Weighted Anderson clusters for the spin-(½, 1) Heisenberg ladder with staggered dimerization

Each cell n ∈ ℤ has spins aₙ and bₙ of lengths ½ and 1 (ħ = 1), and

H = Σₙ [bₙ·aₙ₊₁ + 0.75 aₙ·bₙ₊₁ + 0.5 aₙ·bₙ].

Bound the ground-state energy per cell, e, by sharing each coupling among its copies in a finite cluster, equally and then optimally.

Gaps and percentage ranges come from the printed, rounded bounds, and the ranges are rounded outwards (lower ends down, upper ends up).

If the translates of K add up to H, then e is at least K's lowest level. All bounds are verified and rounded outwards. On the consecutive sites a₁, b₁, a₂, b₂ (written a₁…b₂), equal shares give

K = b₁·a₂ + (3/4) a₁·b₂ + (1/4) (a₁·b₁ + a₂·b₂).

For total spin 1, with a₁ + b₁ and a₁ + b₁ + a₂ of lengths (½, 0), (½, 1), (3/2, 1) or (3/2, 2), the matrix is [[−5/4, √2/4, −1/2, 0], [√2/4, 1/12, 11√2/24, −√10/8], [−1/2, 11√2/24, −23/24, 0], [0, −√10/8, 0, −1/8]]. The sectors of K begin at −(9 + √281)/16 ≈ −1.610 for total spin 0 (2 multiplets), −1.87604 for 1 (4), −0.648 for 2 (3) and 1.125 for 3 (1). The lowest is a root of 1024λ⁴ + 2304λ³ + 336λ² − 832λ − 215. So e ≥ −1.877.

On b₁…b₃, equal shares give

K = (1/2) (b₁·a₂ + b₂·a₃) + (3/4) a₂·b₃ + (1/4) (a₂·b₂ + a₃·b₃).

The sectors of K begin at −1.216 for total spin 0 (4 multiplets), −1.420 for 1 (9), −1.6205 for 2 (8), −0.701 for 3 (4) and 1.125 for 4 (1). So e ≥ −1.621.

The lowest multiplet has ⟨b₁·a₂⟩ = −0.62 and ⟨b₂·a₃⟩ = −0.91; ⟨a₂·b₂⟩ = −0.45 and ⟨a₃·b₃⟩ = −0.52. To first order, moving part of a positive coupling to a copy with a higher mean raises the level. Optimizing and rounding gives

K = b₁·a₂ + 0.75 a₂·b₃ + 0.5 a₂·b₂.

For total spin 3, with b₁ + a₂, b₁ + a₂ + b₂ and b₁ + a₂ + b₂ + a₃ of lengths (½, 3/2, 2), (3/2, 3/2, 2), (3/2, 5/2, 2) or (3/2, 5/2, 3), the matrix is [[−29/24, 4√5/15, √5/20, 1/2], [4√5/15, 73/120, −1/20, −√5/10], [√5/20, −1/20, 11/10, −√5/20], [1/2, −√5/10, −√5/20, 5/8]]. The sectors of K begin at −1.083 for total spin 0, −1.280 for 1, −1.532 for 2, −1.532 for 3 and 1.125 for 4. The lowest is a root of 64λ³ − 113λ + 57. So e ≥ −1.532. These shares leave a₃ out altogether. This cluster's −1.529 in the table below uses the shares before rounding.

Matrix-product states of bond dimension χ give e ≤ −1.371 (χ = 2), −1.477 (χ = 4) and −1.481 (χ = 8 to 48). For 9 of the 14 clusters tried, picked by their results, the table has the lower bound with equal shares, that level's total spin, and the bound with optimized shares. A gap is the distance to −1.481 as a fraction of |e| ≈ 1.481.

cluster | spins | states | equal shares | total spin | gap | optimized | gap | time
a₁…b₂ | 4 | 36 | −1.877 | 1 | 27% | −1.875 | 27% | 0.01 s
b₁…b₃ | 5 | 108 | −1.621 | 2 | 9.5% | −1.529 | 3.2% | 0.03 s
b₁…a₄ | 6 | 216 | −1.647 | 3/2 | 11% | −1.528 | 3.2% | 0.06 s
b₁…b₄ | 7 | 648 | −1.554 | 5/2 | 4.9% | −1.519 | 2.6% | 0.1 s
b₁…a₅ | 8 | 1296 | −1.582 | 2 | 6.8% | −1.517 | 2.4% | 0.2 s
a₁…a₅ | 9 | 2592 | −1.617 | 3/2 | 9.2% | −1.516 | 2.4% | 0.5 s
b₁…b₅ | 9 | 3888 | −1.533 | 3 | 3.5% | −1.505 | 1.6% | 1 s
b₁…a₆ | 10 | 7776 | −1.557 | 5/2 | 5.1% | −1.504 | 1.6% | 0.9 s
a₁…a₆ | 11 | 15552 | −1.585 | 2 | 7.0% | −1.503 | 1.5% | 3 s

So −1.503 ≤ e ≤ −1.481. The lower bound comes from the row a₁…a₆, whose shares are listed below. Optimized, b₁…b₃ already beats the −1.533 of nine spins with equal shares. The cluster a₁…a₅, which cuts b₀·a₁, a₀·b₁ on the left and a₄·b₅, a₅·b₆, a₅·b₅ on the right, leaves an optimized gap of 0.035, which is 1.5 times the 0.024 of b₁…b₅, which cuts a₀·b₁, a₁·b₂, a₁·b₁ on the left and b₅·a₆, a₅·b₆ on the right. On a₁…a₅ optimizing gains 0.101. With the rest kept equal, reweighting bₙ·aₙ₊₁ alone recovers 36% of the unrounded gain; aₙ·bₙ₊₁ alone, 12%; aₙ·bₙ alone, 2% (separate gains need not add up).

On a₁…a₆, the rounded shares below, listed from left to right, prove e ≥ −1.503. At the optimum, some state of the lowest level gives all copies of a term one mean. The means are uncertified.

term | copies' means at equal shares | new shares | common mean at the optimum | trial state
bₙ·aₙ₊₁ | −0.75, −0.69, −0.70, −0.88, −0.97 | 0.35, 0.22, 0.38, 0.03, 0.02 | −0.758 | −0.756
aₙ·bₙ₊₁ | −0.84, −0.66, −0.66, −0.66 | 0.01, 0.33, 0.16, 0.25 | −0.637 | −0.615
aₙ·bₙ | −0.59, −0.49, −0.51, −0.49, −0.49 | −0.01, 0.2, 0.13, 0.18, 0 | −0.534 | −0.529

The classical energy is −1.125, so fluctuations deepen it by 31.6 to 33.6%. Linear spin-wave theory gives −1.4632, above [−1.503, −1.481].

With coupling J on aₙ·bₙ, the cluster b₁…b₃ has these rounded best shares. The upper bounds use χ ≤ 16.

J | equal-share bound | shares of bₙ·aₙ₊₁ | aₙ·bₙ | e ≥ | e ≤
0.25 | −1.517 | 1, 0 | 0.25, 0 | −1.414 | −1.364
0.75 | −1.756 | 1, 0 | 0.75, 0 | −1.677 | −1.626
1 | −1.914 | 1, 0 | 1, 0 | −1.843 | −1.792
1.5 | −2.278 | 1, 0 | 1.5, 0 | −2.220 | −2.167